Casimir bounds for Fe₁₀ as a strip of 8 edge-sharing triangles

All 10 sites are Fe³⁺ (s = 5/2). H = Σ J Sᵢ·Sⱼ over 17 bonds (model values, cm⁻¹):
J = 60 on 1–2, 2–3, 3–4, 7–8, 8–9, 9–10
J = 30 on 3–5, 4–6, 5–7, 6–8
J = 20 on 4–5, 5–6, 6–7
J = 10 on 1–3, 2–4, 7–9, 8–10
Bound E₀, the lowest of its 6.0×10⁷ energies, by splitting H into solvable pieces.

Bounds are rounded outwards (lower ones down, upper ones up). Gaps, the slack and its shares come from the printed numbers.

If H is a sum of pieces, E₀ is at least the sum of their lowest eigenvalues. S(A) sums the spins on the sites A, so S(A)² = Σ s(s+1) + 2Σ Sᵢ·Sⱼ. Two such spins of sizes a and b, coupled to c (written a ⊗ b → c), have S(A)·S(B) = [c(c+1) − a(a+1) − b(b+1)]/2. Images are under (1 10)(2 9)(3 8)(4 7)(5 6).

Minimizing each bond, E₀ ≥ −6×60×(5/2)×(5/2 + 1) − 4×10×(5/2)×(5/2 + 1) − 4×30×(5/2)×(5/2 + 1) − 3×20×(5/2)×(5/2 + 1) = −5075. That would need S₃·S(1,2,4,5) = −4×8.75 = −35, below its minimum −27.5.

A star is a site with some of its neighbours. A linear program shares the couplings among stars:
  10 S₃·S(1,4,5) ≥ −10×(5/2)×(15/2 + 1) = −212.5; likewise S₈·S(6,7,10)
  10 S₄·S(2,3,6) ≥ −10×(5/2)×(15/2 + 1) = −212.5; likewise S₇·S(5,8,9)
  10 S₅·S(3,6,7) ≥ −10×(5/2)×(15/2 + 1) = −212.5; likewise S₆·S(4,5,8)
  60 S₂·S(1,3) ≥ −60×(5/2)×(5 + 1) = −900; likewise S₉·S(8,10)
  10 S₃·S(4,5) ≥ −10×(5/2)×(5 + 1) = −150; likewise S₈·S(6,7)
  20 S₄·S(3,5) ≥ −20×(5/2)×(5 + 1) = −300; likewise S₇·S(6,8)
  10 S₄·S(3,6) ≥ −10×(5/2)×(5 + 1) = −150; likewise S₇·S(5,8)
Pairs in several pieces get their full J: 20 + 4×10 = 60 on 3–4; 3×10 = 30 on 3–5, 4–6; 2×10 = 20 on 5–6 (and pairs equivalent by symmetry). So E₀ ≥ −2×212.5 − 2×212.5 − 2×212.5 − 2×900 − 2×150 − 2×300 − 2×150 = −4275. No weights do better: ⟨Sᵢ·Sⱼ⟩ = −8.75 on 1–2, 3–4, 5–6, 7–8, 9–10; −6.25 on 1–3, 2–3, 2–4, 3–5, 4–5, 4–6, 5–7, 6–7, 6–8, 7–9, 8–9, 8–10 obeys all such inequalities at this energy. But it makes S(1,2,3)² = 26.25 + 2×(−8.75 − 2×6.25) = −16.25, below its minimum 0.75.

Adding triangles:
  5 S(1,2,3)² ≥ 5×(1/2)×(3/2) = 3.75; likewise S(8,9,10)²
  40 S₂·S(1,3) ≥ −40×(5/2)×(5 + 1) = −600; likewise S₉·S(8,10)
  5 S(2,3,4)² ≥ 5×(1/2)×(3/2) = 3.75; likewise S(7,8,9)²
  10 S(3,4,5)² ≥ 10×(1/2)×(3/2) = 7.5; likewise S(6,7,8)²
  30 S₄·S(3,6) ≥ −30×(5/2)×(5 + 1) = −450; likewise S₇·S(5,8)
  10 S₅·S(3,6) ≥ −10×(5/2)×(5 + 1) = −150; likewise S₆·S(5,8)
  10 S₁·S₂ ≥ −10×(5/2)×(5/2 + 1) = −87.5; likewise S₉·S₁₀
Pairs in several pieces get their full J: 40 + 2×10 = 60 on 1–2, 2–3; 30 + 20 + 10 = 60 on 3–4; 20 + 10 = 30 on 3–5; 2×10 = 20 on 5–6 (and pairs equivalent by symmetry). Subtract the squares' s(s+1) terms, 120×8.75 = 1050. So E₀ ≥ 2×3.75 − 2×600 + 2×3.75 + 2×7.5 − 2×450 − 2×150 − 2×87.5 − 1050 = −3595. Bicliques such as S(1,4)·S(2,3) gain nothing.

S(A)², S(B)² and S(A)·S(B) commute, so mixed pieces are solvable too, bonded or not:
  20 S₃·S(2,4,5) + 3 S(2,4,5)² is least at 5/2 ⊗ 15/2 → 5: 20×(−21.25) + 3×63.75 = −233.75 [2 images]
  14 S₄·S(3,5,6) + 5 S(3,5,6)² is least at 5/2 ⊗ 7/2 → 1: 14×(−11.25) + 5×15.75 = −78.75 [2 images]
  30 S₂·S(1,3) + 5 S(1,3)² is least at 5/2 ⊗ 5 → 5/2: 30×(−15) + 5×30 = −300 [2 images]
  10 S₃·S(2,4) + 2 S(2,4)² is least at 5/2 ⊗ 5 → 5/2: 10×(−15) + 2×30 = −90 [2 images]
  16 S₄·S(3,6) − 5 S(3,6)² is least at 5/2 ⊗ 5 → 5/2: 16×(−15) − 5×30 = −390 [2 images]
  30 S₁·S₂ ≥ −30×(5/2)×(5/2 + 1) = −262.5; likewise S₉·S₁₀
  −6 S₂·S₅ ≥ −6×(5/2)×(5/2) = −37.5; likewise S₆·S₉
Pairs in several pieces get their full J: 2×30 = 60 on 1–2; 30 + 20 + 10 = 60 on 2–3; 6 + 4 = 10 on 2–4; 6 − 6 = 0 on 2–5; 20 + 16 + 14 + 10 = 60 on 3–4; 20 + 10 = 30 on 3–5; 10 − 10 = 0 on 3–6; 14 + 6 = 20 on 4–5; 16 + 14 = 30 on 4–6; 2×10 = 20 on 5–6 (and pairs equivalent by symmetry). Subtract the squares' s(s+1) terms, 56×8.75 = 490. So E₀ ≥ −2×233.75 − 2×78.75 − 2×300 − 2×90 − 2×390 − 2×262.5 − 2×37.5 − 490 = −3275.

Any state's mean energy bounds E₀ from above. A collinear state with 2, 4, 5, 8, 10 down frustrates 1–3, 2–4, 4–5, 6–7, 7–9, 8–10 and gives −6×375 − 4×187.5 − 125 + 4×62.5 + 2×125 = −2625. In a coupled state Sᵢ acts as gᵢS(A) (projection theorem), with g = 1 at first. Joining A to B adds the energy K times the product S(A)·S(B), where K = Σ J gᵢgⱼ over the bonds between them:
  Align S(1,3) to 5: g = 1/2, inner bonds 10×6.25 = 62.5.
  Align S(8,10) to 5: g = 1/2, inner bonds 10×6.25 = 62.5.
  S(8,10) with S₉, 5 ⊗ 5/2 → 5/2: product (8.75 − 30 − 8.75)/2 = −15, K = 2×60×(1/2) = 60, energy −900; g scales by (30 − 15)/8.75 = 12/7 and −5/7.
  S(1,3) with S₂, 5 ⊗ 5/2 → 5/2: product (8.75 − 30 − 8.75)/2 = −15, K = 2×60×(1/2) = 60, energy −900; g scales by (30 − 15)/8.75 = 12/7 and −5/7.
  S₅ with S(8,9,10), 5/2 ⊗ 5/2 → 5: product (30 − 8.75 − 8.75)/2 = 6.25, K = 0, energy 0; g scales by 1/2 and 1/2.
  S(5,8,9,10) with S₇, 5 ⊗ 5/2 → 5/2: product (8.75 − 30 − 8.75)/2 = −15, K = 30×(1/2) + 60×(3/7) + 10×(−5/14) = 260/7, energy −3900/7; g scales by (30 − 15)/8.75 = 12/7 and −5/7.
  S₄ with S(5,7,8,9,10), 5/2 ⊗ 5/2 → 5: product (30 − 8.75 − 8.75)/2 = 6.25, K = 20×(6/7) = 120/7, energy 750/7; g scales by 1/2 and 1/2.
  S(1,2,3) with S(4,5,7,8,9,10), 5/2 ⊗ 5 → 5/2: product (8.75 − 8.75 − 30)/2 = −15, K = 10×(−5/7)×(1/2) + 60×(1/2)×(6/7) + 30×(3/7)×(6/7) = 1625/49, energy −24375/49; g scales by (8.75 − 15)/8.75 = −5/7 and 12/7.
  S(1…5,7,8,9,10) with S₆, 5/2 ⊗ 5/2 → 0: product (0 − 8.75 − 8.75)/2 = −8.75, K = 30×(6/7) + 20×(36/49) + 20×(−30/49) + 30×(216/343) = 16140/343, energy −20175/49.
So E₀ ≤ 2×62.5 − 2×900 − 3900/7 + 750/7 − 24375/49 − 20175/49 < −3034.1, with S = 0.

method | certified E₀ | relative gap to −3123.3
17 bonds | ≥ −5075.0 | 62%
+ 76 stars | ≥ −4275.0 | 37%
+ 8 triangles | ≥ −3595.0 | 15%
+ 7 bicliques | ≥ −3595.0 | 15%
14 pieces as above | ≥ −3275.0 | 4.9%
SDP, ⟨O†O⟩ ≥ 0 for O linear in the spins (25 moments, <0.1 s) | ≥ −3675.1 | 18%
SDP, O quadratic (560 moments, 0.4 s) | ≥ −3130.9 | 0.24%
collinear | ≤ −2625.0 | 16%
coupled | ≤ −3034.1 | 2.9%
matrix-product state (80 multiplets kept, S = 0, 1 s) | ≤ −3123.3 | 0

Uncertified ⟨Sᵢ·Sⱼ⟩, averaged over images, in the matrix-product state (coupled state in brackets): −8.00 (−7.50) on 1–2, 5.78 (6.25) on 1–3, −6.53 (−7.50) on 2–3, 5.34 (5.36) on 2–4, −7.39 (−6.43) on 3–4, −6.13 (−5.51) on 3–5, 5.49 (5.36) on 4–5, −7.28 (−7.50) on 4–6, −6.50 (−6.43) on 5–6. The last split's slack, −3123.3 + 3275 = 151.7, divides among its pieces by how far their means in that state (from unrounded correlations) exceed their minima:
piece | mean | minimum | share with images
30 S₁·S₂ | −240 | −262.5 | 30%
14 S₄·S(3,5,6) + 5 S(3,5,6)² | −64.2 | −78.75 | 19%
30 S₂·S(1,3) + 5 S(1,3)² | −290.7 | −300 | 12%
16 S₄·S(3,6) − 5 S(3,6)² | −381.5 | −390 | 11%
10 S₃·S(2,4) + 2 S(2,4)² | −82.9 | −90 | 9%
−6 S₂·S₅ | −30.5 | −37.5 | 9%
20 S₃·S(2,4,5) + 3 S(2,4,5)² | −226.8 | −233.75 | 9%
Rounding makes the shares total 99%.